A lower bound worked in full for H₂SiP⁻ with Si–H at 3.1 Å, (4e, 4o)

The model geometry is planar C2v, with these bond lengths in Å: Si–P 2.02; each Si–H 1.53. Angle: H1–Si–H2 100°. From there Si–H1 and Si–H2 are set to 3.1 Å, the pieces moving rigidly. H is the Coulomb Hamiltonian of 4 electrons in the 4 natural orbitals of a ¹A₁ CASSCF/cc-pVDZ solution, with 14 inner orbitals (8 a₁, 3 b₁, 3 b₂) kept full.

Orbitals (C2v labels; main atomic weights):
1 (a₁): on Si; Si 3s 55%, Si 3p 38%
2 (b₂): nonbonding; H 1s 97%
3 (a₁): σ*(Si–H); H 1s 94%
4 (b₂): mixed; Si 3p 52%, P 3p 20%, non-valence 26%

With E_pq = Σ_σ a†_pσ a_qσ, and leaving out the constant energy of the nuclei and inner orbitals, H = Σ h_pq E_pq + ½ Σ (pq|rs)(E_pq E_rs − δ_qr E_ps). The integrals below, rounded to whole millihartrees (mEh), define this finite model, whose lower bounds say nothing about the continuum. Those not related to them by permutation symmetry are zero.
h₁₁ = −989, h₂₂ = −848, h₃₃ = −834, h₄₄ = −626, h₁₃ = 13, h₂₄ = −10
(11|11) = 398, (22|22) = 357, (33|33) = 355, (44|44) = 389, (11|22) = 197, (11|33) = 206, (11|44) = 374, (22|33) = 355, (22|44) = 190, (33|44) = 198
(12|12) = 14, (13|13) = 19, (14|14) = 79, (23|23) = 240, (24|24) = 8, (34|34) = 12
(11|13) = 45, (11|24) = 13, (12|14) = 13, (12|23) = −53, (12|34) = 10, (13|22) = −35, (13|24) = 9, (13|33) = −32, (13|44) = 41, (14|23) = −23, (14|34) = 18, (22|24) = −31, (23|34) = −44, (24|33) = −31, (24|44) = 16

Enclose its lowest singlet energy E by a trial state and a certificate short enough to check.

Energy bounds are rounded outwards (lower ones down, upper ones up), and floors on eigenvalues and the certificate's constant are rounded down. Gaps come from the printed energies.

The determinant Φ with occupations |2200⟩ has E₀ = 2h₁₁ + 2h₂₂ + (11|11) + (22|22) + 4(11|22) − 2(12|12) = −2159. These orthogonal functions have its spin:
E₃₂²Φ/2, with coupling to Φ (23|23) = 240, lies −2h₂₂ + 2h₃₃ − (22|22) + (33|33) − 4(11|22) + 4(11|33) + 2(12|12) − 2(13|13) = 52 above it
E₄₁²Φ/2, with coupling to Φ (14|14) = 79, lies −2h₁₁ + 2h₄₄ − (11|11) + (44|44) − 4(11|22) + 4(22|44) + 2(12|12) − 2(24|24) = 701 above it
E₃₁²E₄₂²Φ/4, with coupling to Φ 0
On Φ and these, H − E₀ has the lower triangle [0; 240, 52; 79, 0, 701; 0, 79, 240, 751]. The coefficients 1, −0.9, −0.11, 0.1 give E ≤ −2159 − 410.7679/1.8321 ≤ −2383.20. Full CI, which is numerically exact, gives E ≤ −2386.446, so the correlation energy E₀ − E is 227.446 mEh.

On 4 electrons, H is a sum over pairs of K = (h + h′)/3 + v, where h and h′ act on the pair's two electrons and v is their repulsion. A singlet has on average 3 singlet and 3 triplet pairs. Each costs at least K's lowest eigenvalue for its spin (the D condition). The normalized pair 11 has 2×(−989)/3 + 398 = −261.3, and 12 has (−989 − 848)/3 + 197 ± 14. Here are K's blocks, as rounded lower triangles, each with a floor on its eigenvalues that was proved by exact elimination.
Singlet 11, 13, 22, 24, 33, 44: [−261.3; 69.8, −382.7; 14.0, −75.0, −208.3; 18.4, −13.0, −48.6, −293.3; 19.0, −39.1, 240.0, −62.2, −201.0; 79.0, 25.5, 8.0, 17.9, 12.0, −28.3] ≥ −461.8
Singlet 12, 14, 23, 34: [−401.3; 22.7, −85.3; −83.7, 19.0, 34.3; −14.0, 63.3, −78.3, −276.7] ≥ −427.4
Triplet 12, 14, 23, 34: [−429.3; −3.3, −243.3; −22.3, 1.0, −445.7; 32.0, 27.3, −9.7, −300.7] ≥ −462.2
Triplet 13, 24: [−420.7; 33.0, −309.3] ≥ −429.8
So E ≥ −3×461.8 − 3×462.2 = −2772.0, a gap of 170% of the correlation energy.

Holes give the Q condition. The full shell has the Fock elements F₁₁ = −989 + 398 + 2×197 − 14 + 2×206 − 19 + 2×374 − 79 = 851, F₂₂ = −848 + 357 + 2×197 − 14 + 2×355 − 240 + 2×190 − 8 = 731, F₃₃ = −834 + 355 + 2×206 − 19 + 2×355 − 240 + 2×198 − 12 = 768, F₄₄ = −626 + 389 + 2×374 − 79 + 2×190 − 8 + 2×198 − 12 = 1188, F₁₃ = 73 and F₂₄ = −30, and the energy tr(h + F) = 241. Its 4 holes have −F for h and the same repulsion, and form 3 singlet and 3 triplet pairs.
Singlet 11, 13, 22, 24, 33, 44: [−169.3; 29.2, −314.7; 14.0, −75.0, −130.3; 18.4, −13.0, −29.7, −441.7; 19.0, −79.7, 240.0, −62.2, −157.0; 79.0, 25.5, 8.0, 36.8, 12.0, −403.0] ≥ −485.7
Singlet 12, 14, 23, 34: [−316.3; 36.0, −226.7; −112.3, 19.0, 95.3; −14.0, 34.7, −65.0, −442.0] ≥ −464.6
Triplet 12, 14, 23, 34: [−344.3; 10.0, −384.7; 6.3, 1.0, −384.7; 32.0, −1.3, −23.0, −466.0] ≥ −480.0
Triplet 13, 24: [−352.7; 33.0, −457.7] ≥ −467.3
So E ≥ 241 − 3×485.7 − 3×480.0 = −2656.1, a gap of 119%.

Subtracting squares first does better. Let γ_pq = ⟨E_pq⟩ and Γ_pq,rs = Σ_στ ⟨a†_pσ a†_qτ a_sτ a_rσ⟩ = Γ_qp,sr = Γ_rs,pq in a real state, so that ⟨H⟩ = Σ h_pq γ_pq + ½ Σ (pr|qs) Γ_pq,rs. ‖B‖² is ⟨B†B⟩ summed over any spin components, P†_pq = a†_p↑a†_q↓ + a†_q↑a†_p↓ (one term if p = q), and σ_pq = a†_p σ a_q with Pauli's matrices.
s₁ = ‖P†₂₃ − 0.32P†₁₂‖² = 2.2048 − 0.1024γ₁₁ − 1.1024γ₂₂ − γ₃₃ + 0.64γ₁₃ + 0.1024Γ₁₂,₁₂ + 0.1024Γ₁₂,₂₁ + Γ₂₃,₂₃ + Γ₂₃,₃₂ − 0.64Γ₁₂,₂₃ − 0.64Γ₁₂,₃₂
s₂ = ‖P†₁₁ + 0.16P†₁₃ + 0.14P†₄₄ + 0.07P†₂₄‖² = 1.0806 − 1.0256γ₁₁ − 0.0049γ₂₂ − 0.0256γ₃₃ − 0.0245γ₄₄ − 0.32γ₁₃ − 0.0196γ₂₄ + 0.5Γ₁₁,₁₁ + 0.0256Γ₁₃,₁₃ + 0.0256Γ₁₃,₃₁ + 0.0049Γ₂₄,₂₄ + 0.0049Γ₂₄,₄₂ + 0.0098Γ₄₄,₄₄ + 0.32Γ₁₁,₁₃ + 0.14Γ₁₁,₂₄ + 0.14Γ₁₁,₄₄ + 0.0224Γ₁₃,₂₄ + 0.0224Γ₁₃,₄₂ + 0.0448Γ₁₃,₄₄ + 0.0196Γ₂₄,₄₄
s₃ = ‖P†₂₂ + 0.89P†₃₃ − 0.34P†₁₃‖² = 2.0233 − 0.1156γ₁₁ − γ₂₂ − 0.9077γ₃₃ + 0.6052γ₁₃ + 0.1156Γ₁₃,₁₃ + 0.1156Γ₁₃,₃₁ + 0.5Γ₂₂,₂₂ + 0.39605Γ₃₃,₃₃ − 0.68Γ₁₃,₂₂ − 0.6052Γ₁₃,₃₃ + 0.89Γ₂₂,₃₃
s₄ = ‖E₁₄ − 0.65E₂₃ − 0.63E₃₂ + 0.15E₄₁‖² = 0.0225γ₁₁ + 0.3969γ₂₂ + 0.4225γ₃₃ + γ₄₄ + 1.0225Γ₁₄,₄₁ + 0.8194Γ₂₃,₃₂ + 0.3Γ₁₁,₄₄ − 1.455Γ₁₂,₄₃ − 1.489Γ₁₃,₄₂ + 0.819Γ₂₂,₃₃
s₅ = ‖σ₄₄ − 0.99σ₃₃ − 0.8σ₁₁ + 0.79σ₂₂‖² = 1.92γ₁₁ + 1.8723γ₂₂ + 2.9403γ₃₃ + 3γ₄₄ − 1.92Γ₁₁,₁₁ + 1.264Γ₁₂,₁₂ + 2.528Γ₁₂,₂₁ − 1.584Γ₁₃,₁₃ − 3.168Γ₁₃,₃₁ + 1.6Γ₁₄,₁₄ + 3.2Γ₁₄,₄₁ − 1.8723Γ₂₂,₂₂ + 1.5642Γ₂₃,₂₃ + 3.1284Γ₂₃,₃₂ − 1.58Γ₂₄,₂₄ − 3.16Γ₂₄,₄₂ − 2.9403Γ₃₃,₃₃ + 1.98Γ₃₄,₃₄ + 3.96Γ₃₄,₄₃ − 3Γ₄₄,₄₄

In ⟨H⟩ − 57.2s₁ − 168s₂ − 162.2s₃ − 38s₄ − 2s₅, these coefficients change:
constant: −2.2048×57.2 − 1.0806×168 − 2.0233×162.2 ≥ −635.84
γ₁₁: −989 + 0.1024×57.2 + 1.0256×168 + 0.1156×162.2 − 0.0225×38 − 1.92×2 ≈ −796.79
γ₂₂: −848 + 1.1024×57.2 + 0.0049×168 + 162.2 − 0.3969×38 − 1.8723×2 ≈ −640.75
γ₃₃: −834 + 57.2 + 0.0256×168 + 0.9077×162.2 − 0.4225×38 − 2.9403×2 ≈ −647.21
γ₄₄: −626 + 0.0245×168 − 38 − 3×2 ≈ −665.88
γ₁₃: 26 − 0.64×57.2 + 0.32×168 − 0.6052×162.2 ≈ −55.01
γ₂₄: −20 + 0.0196×168 ≈ −16.71
Γ₁₁,₁₁: 199 − 0.5×168 + 1.92×2 = 118.84
Γ₁₂,₁₂: 197 − 0.1024×57.2 − 1.264×2 ≈ 188.61
Γ₁₂,₂₁: 14 − 0.1024×57.2 − 2.528×2 ≈ 3.09
Γ₁₃,₁₃: 206 − 0.0256×168 − 0.1156×162.2 + 1.584×2 ≈ 186.12
Γ₁₃,₃₁: 19 − 0.0256×168 − 0.1156×162.2 + 3.168×2 ≈ 2.28
Γ₁₄,₁₄: 374 − 1.6×2 = 370.8
Γ₁₄,₄₁: 79 − 1.0225×38 − 3.2×2 ≈ 33.75
Γ₂₂,₂₂: 178.5 − 0.5×162.2 + 1.8723×2 ≈ 101.14
Γ₂₃,₂₃: 355 − 57.2 − 1.5642×2 ≈ 294.67
Γ₂₃,₃₂: 240 − 57.2 − 0.8194×38 − 3.1284×2 ≈ 145.41
Γ₂₄,₂₄: 190 − 0.0049×168 + 1.58×2 ≈ 192.34
Γ₂₄,₄₂: 8 − 0.0049×168 + 3.16×2 ≈ 13.5
Γ₃₃,₃₃: 177.5 − 0.39605×162.2 + 2.9403×2 ≈ 119.14
Γ₃₄,₃₄: 198 − 1.98×2 = 194.04
Γ₃₄,₄₃: 12 − 3.96×2 = 4.08
Γ₄₄,₄₄: 194.5 − 0.0098×168 + 3×2 ≈ 198.85
Γ₁₁,₁₃: 90 − 0.32×168 = 36.24
Γ₁₁,₂₄: 26 − 0.14×168 = 2.48
Γ₁₁,₄₄: 79 − 0.14×168 − 0.3×38 = 44.08
Γ₁₂,₂₃: −106 + 0.64×57.2 ≈ −69.39
Γ₁₂,₃₂: −70 + 0.64×57.2 ≈ −33.39
Γ₁₂,₄₃: −46 + 1.455×38 = 9.29
Γ₁₃,₂₂: −106 + 0.68×162.2 ≈ 4.3
Γ₁₃,₂₄: 20 − 0.0224×168 ≈ 16.24
Γ₁₃,₃₃: −64 + 0.6052×162.2 ≈ 34.16
Γ₁₃,₄₂: −46 − 0.0224×168 + 1.489×38 ≈ 6.82
Γ₁₃,₄₄: 36 − 0.0448×168 ≈ 28.47
Γ₂₂,₃₃: 240 − 0.89×162.2 − 0.819×38 = 64.52
Γ₂₄,₄₄: 32 − 0.0196×168 ≈ 28.71
Sharing each, unrounded, among its equal moments gives new integrals, and a new K.
Singlet 11, 13, 22, 24, 33, 44: [−293.51; 12.66, −292.93; 14.00, 3.04, −224.88; 1.75, 11.53, −47.78, −229.71; 19.00, 11.19, 64.52, −62.23, −193.19; 44.08, 20.13, 8.00, 16.36, 12.00, −46.22] ≥ −308.57
Singlet 12, 14, 23, 34: [−287.48; 23.22, −83.01; −60.56, 19.00, 10.76; 13.65, 49.83, −77.78, −239.58] ≥ −304.37
Triplet 12, 14, 23, 34: [−293.65; −2.78, −150.50; −8.83, 1.00, −280.05; 4.36, 13.83, −10.22, −247.74] ≥ −298.03
Triplet 13, 24: [−297.50; 4.71, −256.70] ≥ −298.04
So E ≥ −635.84 − 3×308.57 − 3×298.04 = −2455.67, a gap of 30%, and with the short trial state −2455.67 ≤ E ≤ −2383.20.

What each square buys, with the weights optimized afresh each time:
square | E ≥ with those up to it | E ≥ with all but it
s₁ | −2597 | −2495.2
s₂ | −2507.0 | −2569.7
s₃ | −2495.5 | −2495.6
s₄ | −2466.4 | −2488.7
s₅ | −2454.6 | −2466.4

A semidefinite program over all squares of aa, a†a† and a†a (DQG) certifies −2387.072 (a gap of 0.28%, in 0.07 s). Adding T1 and T2′, the sums of two squares of cubic operators whose three-electron terms cancel, gives −2386.447 (exact but for rounding).